Error bounds on the spatial extent of arsabenzene

Arsabenzene, C₅H₅As, is the planar ring As–CH–CH–CH–CH–CH, numbered 1 to 6 in that order. The ring atoms lie on a circle in the yz plane, with z pointing from its centre to As1 and numbers increasing from +z towards +y, and outside bonds are radial. Its bonds, and their symmetric copies, are As1–C2 = 1.86, C2–C3 = 1.40, C3–C4 = 1.40 and C–H = 1.09 Å. Ĥ is the Coulomb Hamiltonian of 6 π electrons (62 more are frozen) in 6 orbitals: π₁² π₂² π₃² of Hartree–Fock (RHF) in cc-pVDZ, and the 3 virtual π combinations closest to the STO-3G space. Its rounded integrals define a finite-basis problem, not the continuum one. Energies are in mEh, with totals counted from E(RHF) = −2426.394 Eh. The Fock levels are π₁ −483 (25% on C4), π₂ −356 (27% each on C2 and C6), π₃ −303 (43% on As1), π₄ 138 (44% on As1), π₅ 225 (27% each on C3 and C5) and π₆ 410 (28% on C4). Percentages are uncertified weights of orbitals on atoms and, below, of vectors in excitations i → a of the RHF determinant (only the largest are listed).

ψ is the lowest of 95 ¹A₁ states (in C₂v), and A is the spatial extent, Σr² over the 6 active electrons, about the centre of nuclear charge (in a₀²). Operators are projected on these states. Atomic orbitals are the valence STO-3G functions, projected on the active orbitals and Löwdin-orthogonalized. Enclose ⟨A⟩ in ψ from the means E, a and standard deviations σ, Δ of Ĥ, A in trial states φ: configuration interaction truncated by excitation rank. A sharp floor under the second level may be used. Bounds are rounded outwards. Widths are taken from the printed bounds; other table entries, intermediate steps and diagnostics use unrounded values.

As an exception, ratios quoted in the text come from the printed numbers. Bounds on sin θ and the margin after ± are rounded up, and the worst-case cos θ down.

The one-electron matrix of A has the rounded eigenvalues 10.11, 11.15, 11.3, 15.61, 15.94, 18.1. Filling the unrounded ones from either end with 3 pairs gives A₋ = 65.1 ≤ A ≤ A₊ = 99.3. Shell by shell, RHF gives 2×14.427 (π₁) + 2×14.035 (π₂) + 2×13.766 (π₃) ≈ 84.46. The determinant's Δ² = 2×2.28² (π₂ → π₅) + 2×1.78² (π₃ → π₄) + 2×0.887² (π₃ → π₆) + 2×0.540² (π₁ → π₄) + … ≈ 4.35², and its σ² = 212² is 17% π₂ π₃ → π₄ π₅, 16% π₁ π₂ → π₅ π₆ and 13% π₂² → π₅². The second ¹A₁ level (53% π₃ → π₄), rounded down, is β = 228. A verified Cholesky factorization of Ĥ − β plus a rank-one term proves that only ψ lies below it (this step needs the whole matrix, and is not timed below).

Write ψ = φ cos θ + χ sin θ, with χ ⊥ φ. Any admixture of levels above β adds to the spread of φ's energy, so (Temple, Eckart) tan θ ≤ σ/(β − E), which for CISD is 72.10/(228 + 61.5): at worst, sin θ = 0.2417 and cos θ = 0.9703. If B ⪰ 0 has mean b in φ, Cauchy–Schwarz gives ⟨B⟩ ≥ ⟨ψ|B|φ⟩²/b ≥ (b cos θ − Δ sin θ)²/b for a positive bracket (Weinhold). Here a = 84.29 and Δ = 3.662. For B = A − 65.1 the bracket is 19.19×0.9703 − 3.662×0.2417 = 17.73, so ⟨A⟩ ≥ 65.1 + 17.73²/19.19 ≈ 81.4. For B = 99.3 − A the bracket is 15.01×0.9703 − 3.662×0.2417 = 13.68, so ⟨A⟩ ≤ 99.3 − 13.68²/15.01 ≈ 86.9. Without Δ, the bound a ± (A₊ − A₋) sin θ = 84.29 ± 8.27 is 3.0 times as wide.

The same steps for each trial state, with the milliseconds taken to find it, give:
φ | dimension | ms | E | σ | a | Δ | sin θ ≤ | lower | upper
RHF | 1 | <0.1 | 0.0 | 212 | 84.46 | 4.35 | 0.682 | 71.5 | 95.1
CISD | 31 | 0.2 | −61.5 | 72.1 | 84.29 | 3.66 | 0.242 | 81.4 | 86.9
CISDT | 64 | 0.2 | −62.4 | 66.3 | 84.29 | 3.62 | 0.223 | 81.8 | 86.6
CISDTQ | 89 | 0.3 | −65.8 | 9.36 | 84.27 | 3.55 | 0.0319 | 84.02 | 84.52
CISDTQ5 | 94 | 0.3 | −65.8 | 9.26 | 84.27 | 3.55 | 0.0316 | 84.02 | 84.51

Every interval contains the RHF value, 84.457, so the direction of the correlation shift is not decided. The width at CISDTQ5 is 2.6 times 0.187, the distance from RHF's 84.457 to the uncertified true 84.270.

Diagonalization (uncertified) gives E₀ = −65.79 and ⟨A⟩ = 84.270, and locates the slack. For some of the trial states, the table compares the bound on sin θ that an exact E₀ would allow with the true value, and then shows what the error χ is made of and how much it changes ⟨A⟩:
φ | E − E₀ | Eckart's √((E − E₀)/(β − E₀)) | true sin θ | χ | unsigned cosine of χ and (A − a)φ | linear term, sin 2θ ⟨χ, Aφ⟩ | ⟨A⟩ − a
CISD | 4.3 | 0.13 | 0.065 | 65% quadruples | 0.022 | −0.011 | −0.024
CISDT | 3.4 | 0.11 | 0.056 | 88% quadruples | 0.036 | −0.014 | −0.024
CISDTQ | 0.039 | 0.012 | 0.0043 | 94% 6-fold excitations | 0.0067 | −0.00020 | −0.00029
CISDTQ5 | 0.038 | 0.012 | 0.0042 | 98% 6-fold excitations | 0.011 | −0.00031 | −0.00039

At CISDT, the bound on sin θ is 4.0 times the truth: it allows for an error only 294 above E₀, while the root-mean-square excitation is 1190. For CISDT, (A − a)φ is 87% singles and χ mainly quadruples, and taking the two as parallel overstates the linear term 28-fold.

With CISDTQ5's sin θ ≤ 0.0316, other observables are bounded too:
observable | range | RHF | a | Δ | lower | upper
π population of As1, the number of electrons in its atomic orbital | [0, 2] | 1.035 | 1.030 | 0.580 | 0.992 | 1.068
dipole moment μ_z, Σqz over all charges q, about the centre of nuclear charge (in D) | [−29.7, 26.6] | −1.76 | −1.73 | 5.94 | −2.14 | −1.32